22 + 2 + 4 unequal charges on the sphere S² with the Riesz repulsion 1/r²

28 classical particles lie on the unit sphere in ℝ³: 22 of kind A with charge q = 1, 2 of kind B with charge q = 3 and 4 of kind C with charge q = 10. A pair at chord distance r has the energy qq′ times 1/r². Enclose the lowest total energy E₀.

Bounds are rounded outwards (lower ones down, upper ones up). Unless stated otherwise, gaps come from the printed bounds.

With t = x·y = 1 − r²/2, two unit charges have f(t) = 1/(2 − 2t). The zonal polynomials of S² are P₁ = t, P₂ = (3t² − 1)/2, P₃ = (5t³ − 3t)/2, P₄ = (35t⁴ − 30t² + 3)/8, … By the addition theorem, Σ_ij z_i z_j P_k(t_ij) ≥ 0 for any weights z.

First take z = q. Then any h = Σ c_k P_k ≤ f with c₁, c₂, … ≥ 0 gives E₀ ≥ [4624c₀ − 440h(1)]/2, as Σq = 68 and Σq² = 440. That is the Delsarte–Yudin problem for M = 578/55 ≈ 10.509 equal particles. If their low multipoles vanished, a particle's partners would have Σ t^j = M⟨t^j⟩ − 1, with the uniform average ⟨t^j⟩, that is −1, 2.503, −1, 1.1018, −1, … The best h of degree m touches f at the nodes t of their Gauss or Radau rule, with weights w, and proves 220 Σ w f. The table uses the unrounded t and w.
m | t (w) | f(t) | lower bound
1 | −0.105 (9.51) | 0.4524 | 946
2 | −1 (2.28), 0.177 (7.23) | 0.2500, 0.6073 | 1091
3 | −0.658 (4.3), 0.351 (5.21) | 0.3015, 0.7703 | 1168
4 | −1 (0.7), −0.518 (4.09), 0.386 (4.72) | 0.2500, 0.3293, 0.8143 | 1180

A single h touches f at the same t for all pairs, whatever their charges. Instead give pairs of the kinds a and b their own h_ab = c_ab + Σ G_k[a, b] P_k ≤ f. If the matrices G_k are positive semidefinite, each multipole term T_k = ½ Σ_ij q_i q_j G_k[a_i, a_j] P_k(t_ij) is nonnegative, and E is a constant plus Σ_pairs qq′(f − h_ab) + Σ T_k. A certificate of degree 3, checked in interval arithmetic, is
h_AA = 0.7425 + 1.136 P₁ + 0.885 P₂ + 0.598 P₃
h_AB = 0.7495 + 1.046 P₁ + 0.768 P₂ + 0.444 P₃
h_AC = 0.72 + 0.837 P₁ + 0.505 P₂ + 0.206 P₃
h_BB = 0.7444 + 0.965 P₁ + 0.669 P₂ + 0.33 P₃
h_BC = 0.7015 + 0.772 P₁ + 0.44 P₂ + 0.153 P₃
h_CC = 0.6444 + 0.618 P₁ + 0.29 P₂ + 0.071 P₃
The G_k pass an exact positivity test, with determinants 8.1×10⁻⁷, 1.4×10⁻⁶, 6.0×10⁻⁹. The constant is qq′c_ab for each pair, less ½q² Σ_k G_k[a, a] for each particle:
E₀ ≥ 231 × 0.7425 + 132 × 0.7495 + 880 × 0.72 + 9 × 0.7444 + 240 × 0.7015 + 600 × 0.6444 − 11 × 2.619 − 9 × 1.964 − 200 × 0.979 = 1223.4661.

Semidefinite programs give the best certificates. The middle columns are the dual optimum's nearest shell with at least 0.05 partners, as t (partners), and are uncertified.
degree | A around A | A around B | A around C | B around B | B around C | C around C | lower bound | seconds
1 | 0.058 (21) | 0.028 (22) | −0.077 (22) | −0.003 (1) | −0.112 (2) | −0.232 (3) | 954 | 0.1
2 | 0.4 (14.33) | 0.358 (16.89) | 0.214 (17.95) | 0.314 (1) | 0.16 (1.46) | −0.03 (2.21) | 1114 | 0.1
3 | 0.633 (11.27) | 0.58 (9.74) | 0.396 (12.02) | 0.522 (1) | 0.32 (1.19) | 0.058 (1.93) | 1224 | 0.2
6 | 0.813 (5.29) | 0.741 (3.29) | 0.527 (10.36) | 0.656 (1) | 0.39 (1.28) | −0.019 (0.9) | 1314.6 | 0.4
9 | 0.852 (2.84) | 0.768 (5.54) | 0.591 (9.08) | 0.652 (0.78) | 0.388 (0.39) | −0.238 (2.63) | 1336.17 | 0.5
15 | 0.847 (2.78) | 0.776 (5.56) | 0.601 (8.76) | 0.669 (0.78) | 0.412 (0.1) | −0.227 (2.63) | 1337.26 | 0.9
24 | 0.848 (2.78) | 0.777 (5.53) | 0.601 (8.75) | 0.667 (0.78) | 0.408 (0.11) | −0.228 (2.62) | 1337.27 | 2.0

The best of 800 numerical descents (point group Cs) has its nearest pairs in these ranges (up to four in a row).
pairs | t (partners) | energy of all such pairs
A around A | 0.88 to 0.83 (2.91), 0.57 to 0.41 (3.45), 0.31 to 0.21 (0.64), 0.12 to −0.08 (4.18) | 208.63
A around B | 0.8 to 0.77 (5), 0.46 to 0.42 (3), −0.07 to −0.11 (3), −0.29 (1) | 115.00
A around C | 0.65 to 0.52 (8.5), 0.24 to 0.17 (3.25), 0.1 to 0.01 (1.25), −0.18 (0.5) | 641.20
B around B | 0.19 (1) | 5.55
B around C | 0.48 (0.5), 0.1 to 0.06 (1), −0.95 (0.5) | 137.94
C around C | −0.19 (1), −0.26 to −0.28 (1.5), −0.7 (0.5) | 231.44
So 1337.27 ≤ E₀ ≤ 1339.76. Relative to the upper bound, the gap is 12% with a single h of degree 4, and with matrices 29% at degree 1, 17% at 2, 8.6% at 3, 1.9% at 6, 0.27% at 9, 0.19% at 15 and 0.19% at 24.

From unrounded values, the last gap comes from f − h on AC pairs (22%), f − h on AA pairs (9%), T₉ (8%), T₆ (7%) and other terms, each no larger (54% in all). In the degree-24 certificate, the top eigenvectors of G₁, G₂, …, times the charges, weight a C 6.08, 4.4, 2.77, 1.32, 0.12, −0.78, −1.29, −1.36 times as much as an A, against the charge ratio 10.